Two protons and three neutrons in the 0p3/2 shell with an attraction in J = 3 pairs alone: bounds on the lowest T = 1/2 level

Two protons and three neutrons occupy one j = 3/2 orbit, a finite basis of 8 states. In MeV,
H = −n₃,
where n_J counts the pairs of angular momentum J = 0, …, 3 (isospin 1 for even J, 0 for odd). The lowest level thus has as many J = 3 pairs as its quantum numbers permit. Bound E, the lowest of the four levels with isospin T = 1/2 and any total spin I.

After allowing for any numerical error, bounds are rounded outwards (lower ones down, upper ones up). The percentage comes from the printed numbers.

⟨H⟩ depends only on the mean n_J ≥ 0, so minimizing it under any conditions that every state obeys bounds E from below. There are 5·4/2 = 10 pairs, so E ≥ 10·(−1) = −10. Written as a sum over pairs, T² fixes Y = n₀ + n₂ at T(T + 1)/2 + 3·5·3/8 = 6. These sum rules give −4.000, at n₀ = 6 and n₃ = 4.

The square of the rank-k multipole operator (k = 1, …, 3) can't be negative. Recoupled into pairs, it is G_k = 5 + 2 Σ R_k(J) n_J ≥ 0, with R_k(J) = −4(−1)^J{3/2 3/2 J; 3/2 3/2 k} (a 6j symbol). The isovector one (k ≥ 1) is G′_k = 15 + 2 (Σ_(J even) − 3 Σ_(J odd)) R_k(J) n_J ≥ 0. The three holes form pairs too. In a channel of w = 2J + 1 (singlet) or 3(2J + 1) (triplet) states, reordering the operators counts h_J = n_J + w(1 − 2·5/8) ≥ 0 of them, so n₀ ≥ 3/4, n₁ ≥ 3/4, n₂ ≥ 15/4 and n₃ ≥ 7/4. The SO(5) quasi-spin Casimir gives n₀ = [(5 − v)(9 − v)/4 + t(t + 1) − 3/4]/4 at seniority v and reduced isospin t. State counting allows (v, t) = (1, 1/2) and (3, 1/2), with n₀ = 2 and 3/4, so n₀ ≤ 2.

Of these 11 inequalities the minimum violates six. Each step imposes the violated one that raises the bound most. Only the closest runners-up are named.
1. Imposing n₁ ≥ 3/4 gives E ≥ −3.2500, at n₀ = 6, n₁ = 3/4 and n₃ = 13/4. In its place, G′₁ (which was −11) would give −3.775, n₂ ≥ 15/4 would give no gain and G₁ (which was −2.2) would give no gain.
2. Imposing n₂ ≥ 15/4 gains nothing, but moves the minimum to n₀ = 9/4, n₁ = 3/4, n₂ = 15/4 and n₃ = 13/4.
3. Imposing n₀ ≤ 2 gains nothing, but moves the minimum to n₀ = 2, n₁ = 3/4, n₂ = 4 and n₃ = 13/4.
Now all 11 hold, and n₂ ≥ 15/4 is no longer tight. The linear program's multipliers give a certificate, in which no term after the first is negative in this sector. Using Σ n_J = 10,
H = −3.25 + h₁ + (Y − 6) ≥ −3.25.
Leaving out one group at a time, the linear program falls to −3.738 without the hole pairs, and can spare seniority, the G′_k, the even-rank G_k or the odd-rank G_k.

Trial states in this sector bound E from above. The one of seniority 1, with n_J ≈ 2.00, 1.20, 4.00, 2.80, gives E ≤ −2.799. The best T = 1/2 vector in 5 determinants (3 ms), with n_J ≈ 0.75, 0.75, 5.25, 3.25, gives E ≤ −3.2499. Before rounding, the best vector is within 10⁻⁶ MeV of the linear program (<1 ms), so −3.2500 ≤ E ≤ −3.2499 MeV. The sum rules alone fell short by 75% of the 1 MeV spread of the pair energies.

With two protons, other numbers of neutrons and the least isospin that each allows, the lower bound and the upper one are:
neutrons | levels | linear program | E ≤
1 | 4 | −1.50 | −1.49
2 | 4 | −3.00 | −2.59
3 | 4 | −3.25 | −3.24
4 | 2 | −3.50 | −3.49
The second difference E(2) + E(4) − 2E(3) is therefore between −0.02 and 0.42 MeV. Its sign is left open.